Weighted Anderson clusters for the spin-(5/2, ½) Heisenberg dimerized J₁–J₂ chain

Each cell n ∈ ℤ has spins aₙ and bₙ of lengths 5/2 and ½ (ħ = 1), and

H = Σₙ [aₙ·bₙ + 0.5 bₙ·aₙ₊₁ + 1.5 (aₙ·aₙ₊₁ + bₙ·bₙ₊₁)].

Bound the ground-state energy per cell, e, by sharing each coupling among its copies in a finite cluster, equally and then optimally.

Gaps come from the printed, rounded bounds.

If the translates of K add up to H, then e is at least K's lowest level. All bounds are verified and rounded outwards. On the consecutive sites a₁, b₁, a₂, b₂ (written a₁…b₂), equal shares give

K = (1/2) (a₁·b₁ + a₂·b₂ + b₁·a₂) + (3/2) (a₁·a₂ + b₁·b₂).

For total spin 0, with a₁ + b₁ of length 2 or 3, the matrix is [[−41/3, −5√35/24], [−5√35/24, −151/12]]. The lowest sectors of K begin at −(105 + 2√29)/8 ≈ −14.4713 for total spin 0 (2 multiplets), −13.266 for 1 (4), −11.106 for 2 (4) and −7.626 for 3 (4). So e ≥ −14.472.

On a₁…a₃, equal shares give

K = (1/2) (a₁·b₁ + a₂·b₂) + (1/4) (b₁·a₂ + b₂·a₃) + (3/4) (a₁·a₂ + a₂·a₃) + (3/2) b₁·b₂.

The lowest sectors of K begin at −9.538 for total spin ½ (8 multiplets), −11.367 for 3/2 (16), −12.6953 for 5/2 (21) and −10.878 for 7/2 (20). So e ≥ −12.696.

The lowest multiplet has ⟨a₁·b₁⟩ = −1.11 and ⟨a₂·b₂⟩ = −0.95; ⟨b₁·a₂⟩ = 0.855 and ⟨b₂·a₃⟩ = 0.823; ⟨a₁·a₂⟩ = −7.42 and ⟨a₂·a₃⟩ = −7.48. To first order, moving part of a positive coupling to a copy with a higher mean raises the level. Optimizing and rounding gives

K = 0.16 a₁·b₁ + 0.84 a₂·b₂ + 0.62 b₁·a₂ − 0.12 b₂·a₃ + 0.76 a₁·a₂ + 0.74 a₂·a₃ + 1.5 b₁·b₂.

The lowest sectors of K begin at −10.731 for total spin 3/2, −12.646 for 5/2, −12.650 for 7/2 and −9.297 for 9/2. So e ≥ −12.650. This cluster's −12.647 in the table below uses the shares before rounding.

Matrix-product states of bond dimension χ give e ≤ −11.515 (χ = 2), −11.793 (χ = 4), −11.924 (χ = 8), −11.971 (χ = 16), −11.983 (χ = 32) and −11.986 (χ = 48). For 6 of the 10 clusters tried, picked by their results, the table has the lower bound with equal shares, that level's total spin, and the bound with optimized shares. A gap is the distance to −11.986 as a fraction of |e| ≈ 11.986.

cluster | spins | states | equal shares | total spin | gap | optimized | gap | time
a₁…b₂ | 4 | 144 | −14.472 | 0 | 21% | −14.472 | 21% | 0.01 s
a₁…a₃ | 5 | 864 | −12.696 | 5/2 | 5.9% | −12.647 | 5.5% | 0.03 s
b₁…a₄ | 6 | 1728 | −12.555 | 2 | 4.7% | −12.455 | 3.9% | 0.1 s
b₁…b₄ | 7 | 3456 | −12.726 | 3/2 | 6.2% | −12.451 | 3.9% | 0.2 s
a₁…a₄ | 7 | 10368 | −12.619 | ½ | 5.3% | −12.426 | 3.7% | 0.3 s
a₁…b₄ | 8 | 20736 | −12.652 | 0 | 5.6% | −12.417 | 3.6% | 1 s

So −12.417 ≤ e ≤ −11.986. The lower bound comes from the row a₁…b₄, by a separate certificate that is not printed. On b₁…b₄ optimizing gains 0.275. With the rest kept equal, reweighting aₙ·bₙ alone recovers 38% of the unrounded gain; bₙ·aₙ₊₁ alone, 69%; aₙ·aₙ₊₁ and bₙ·bₙ₊₁ alone, 37% (separate gains need not add up).

On a₁…b₄, the rounded shares below, listed from left to right, prove e ≥ −12.429. This cluster's −12.417 in the table above uses the shares before rounding. At the optimum, some state of the lowest level gives all copies of a term one mean. The means are uncertified.

term | copies' means at equal shares | new shares | common mean at the optimum | trial state
aₙ·bₙ | −1.35, −1.03, −1.12, −1.49 | −0.09, 0.45, 0.58, 0.06 | −1.266 | −1.305
bₙ·aₙ₊₁ | 1.04, 0.86, 1.06 | −0.06, 0.25, 0.31 | 1.071 | 1.072
aₙ·aₙ₊₁ | −7.80, −6.86, −7.83 | 0.37, 0.75, 0.38 | −7.387 | −7.106
bₙ·bₙ₊₁ | −0.49, −0.40, −0.41 | 0.17, 0.75, 0.58 | −0.405 | −0.372

Periodic rings have the uncertified energies per cell −7.9981 for 3 cells (above [−12.417, −11.986]) and −12.4169 for 4 (inside).

With coupling J on aₙ·aₙ₊₁ and bₙ·bₙ₊₁, the cluster a₁…a₃ has these rounded best shares. The upper bounds use χ ≤ 16.

J | equal-share bound | shares of aₙ·bₙ | bₙ·aₙ₊₁ | aₙ·aₙ₊₁ | e ≥ | e ≤
0.375 | −3.918 | 0.14, 0.86 | 0.23, 0.27 | 0.19, 0.185 | −3.915 | −3.787
0.75 | −6.747 | 0.2, 0.8 | 0.4, 0.1 | 0.4, 0.35 | −6.717 | −6.437
2.25 | −18.781 | 0, 1 | 0.75, −0.25 | 1.125, 1.125 | −18.746 | −17.600
3 | −24.914 | 0, 1 | 0.5, 0 | 1.5, 1.5 | −24.885 | −23.262